Partition function of an Ising spin glass on a 4×4 patch of the triangular lattice

Spins σ = ±1 on sites a to p have H = −ΣJσσ′ over 33 bonds.
J = 1: ae, af, bf, bg, ch, ei, gh, gk, gl, hl, im, in, jk, ko
J = −1: ab, bc, cd, cg, dh, ef, ej, fg, fj, fk, ij, jn, jo, kl, kp, lp, mn, no, op
Bound ln Z at kT = 2.

Bounds are rounded outwards (lower ones down, upper ones up), and the gaps between them come from the printed numbers.

As a trial state, keep only the tree ab, ae, cd, dh, ei, fg, fk, gl, hl, ij, jk, jn, kp, mn, op. Correlations multiply along it, with t = tanh(1/2) = 0.4621, so the other bonds' J⟨σσ⟩ are: af via eijk, t⁵; bc via aeijkfglhd, −t¹¹; bf via aeijk, −t⁶; bg via aeijkf, t⁷; cg via dhl, −t⁴; ch via d, t²; ef via ijk, −t⁴; ej via i, t²; fj via k, t²; gh via l, t²; gk via f, t²; im via jn, −t³; in via j, t²; jo via kp, −t³; kl via fg, −t³; ko via p, t²; lp via gfk, t⁴; no via jkp, t⁴. Gibbs–Bogoliubov adds (7t² − 3t³ + t⁵ − t⁶ + t⁷ − t¹¹)/T to 16 ln 2 + 15 ln cosh(1/2), so ln Z ≥ 13.499. Retuning the tree's correlations gives 13.810, with ij moving most, to −0.78.

If a random tree contains each bond with probability ρ, then H is the mean of tree models with couplings J/ρ, and convexity bounds ln Z from above. With the three trees
ab, bc, bf, dh, ef, fg, fj, gl, hl, ij, im, jn, jo, ko, kp
af, bg, cd, ch, ei, fk, gk, hl, ij, in, jk, kl, mn, no, op
ae, bg, cd, cg, ei, ej, fj, gh, gl, jn, jo, kl, ko, lp, mn
equally likely, ln Z ≤ 16 ln 2 + 7 ln cosh(3/2) + 8 ln cosh(3/4) ≤ 19.145. Over all 14,899,040 spanning trees, ρ is the effective resistance: it runs from 47/130 on fk to about 0.61 on cd. The unrounded values give 18.857.

Any n sites can hold Σρ ≤ n − 1, and within that limit the best ρ evens out |J|/ρ. Taking the densest part each time, and then contracting it, gives the bonds among a, b, c, e, f, g, h, i, j, k, l, n, o, p, with Σ|J| = 29 for 13 tree bonds; then cd, dh, im, mn, with Σ|J| = 4 for two tree bonds. So ln Z ≤ 16 ln 2 + 13 ln cosh(29/26) + 2 ln cosh(1) ≤ 18.774, whatever the signs.

Splitting Z by the relative signs of some spins merges them into one, which feels the sum of their fields. Each line bounds one branch's ln Z with its own best ρ, after any constant ΣJσσ′/T among the merged spins.
a = f: field −g − j − k; 1/2 + 15 ln 2 + 14 ln cosh(1) ≤ 16.9702
a = −f: field −2b + 2e + g + j + k; −1/2 + 15 ln 2 + 12 ln cosh(7/6) + 2 ln cosh(1) ≤ 17.5577
a = f = g: field b − c + h − j + l; 14 ln 2 + 13 ln cosh(25/26) ≤ 14.967
a = f = −g: field −b + c − h − j − 2k − l; 1 + 14 ln 2 + 5 ln cosh(11/10) + 8 ln cosh(1) ≤ 16.734
a = −f = g: field −b − c + 2e + h + j + 2k + l; 14 ln 2 + 8 ln cosh(19/16) + 5 ln cosh(1) ≤ 16.540
a = −f = −g: field −3b + c + 2e − h + j − l; −1 + 14 ln 2 + ln cosh(3/2) + 10 ln cosh(11/10) + 2 ln cosh(1) ≤ 15.547
a = f = g = h: field b − d − j + 2l; 1/2 + 13 ln 2 + 9 ln cosh(1) + 3 ln cosh(2/3) ≤ 14.0374
a = f = g = −h: field b − 2c + d − j; −1/2 + 13 ln 2 + 3 ln cosh(1) + 8 ln cosh(15/16) + ln cosh(1/2) ≤ 13.0286
a = f = −g = h: field −b + 2c − d − j − 2k; 1/2 + 13 ln 2 + 12 ln cosh(1) ≤ 14.7163
a = f = −g = −h: field −b + d − j − 2k − 2l; 3/2 + 13 ln 2 + 2 ln cosh(5/4) + 3 ln cosh(7/6) + 4 ln cosh(1) + 3 ln cosh(2/3) ≤ 15.8382
a = −f = g = h: field −b − d + 2e + j + 2k + 2l; 1/2 + 13 ln 2 + 8 ln cosh(5/4) + ln cosh(1) + 3 ln cosh(2/3) ≤ 15.6531
a = −f = g = −h: field −b − 2c + d + 2e + j + 2k; −1/2 + 13 ln 2 + 6 ln cosh(7/6) + 6 ln cosh(1) ≤ 14.5101
a = −f = −g = h: field −3b + 2c − d + 2e + j; −3/2 + 13 ln 2 + 2 ln cosh(3/2) + 10 ln cosh(1) ≤ 13.5597
a = −f = −g = −h: field −3b + d + 2e + j − 2l; −1/2 + 13 ln 2 + ln cosh(3/2) + 8 ln cosh(9/8) + ln cosh(1) + 2 ln cosh(3/4) ≤ 14.5732
The table sums Z over these branches and those of further splits, giving each its own retuned tree for the lower bound. The spins are picked greedily for the upper bound, in an untimed search. Gaps are relative to ln Z − 16 ln 2, which by enumeration is 3.518.
spins merged | ln Z ≥ | ln Z ≤ | gap | time
af | 13.914 | 18.000 | 116% | 0.2 s
afg | 13.968 | 17.567 | 102% | 0.3 s
afgh | 14.119 | 16.948 | 80% | 0.5 s
afghk | 14.208 | 16.502 | 65% | 0.9 s
afghkj | 14.297 | 15.765 | 42% | 1 s
afghkjm | 14.377 | 15.354 | 28% | 3 s
afghkjml | 14.442 | 15.067 | 18% | 5 s

Of 18 rings of 3 bonds, 10 are frustrated; of 21 rings of 4 bonds, 14 are frustrated. Enumeration gives the levels −19 (×24), −17 (×26), −15 (×228), −13 (×638), … and ln Z = 14.608. Bethe's choice ρ = 1 gives 15.054. At other temperatures, without branching, ln Z is bounded as follows.
T | tree ≥ | exact | reweighted ≤
8 | 11.22 | 11.34 | 11.66
4 | 11.67 | 12.06 | 13.26
1 | 21.76 | 22.53 | 33.88
1/2 | 40.22 | 41.20 | 66.70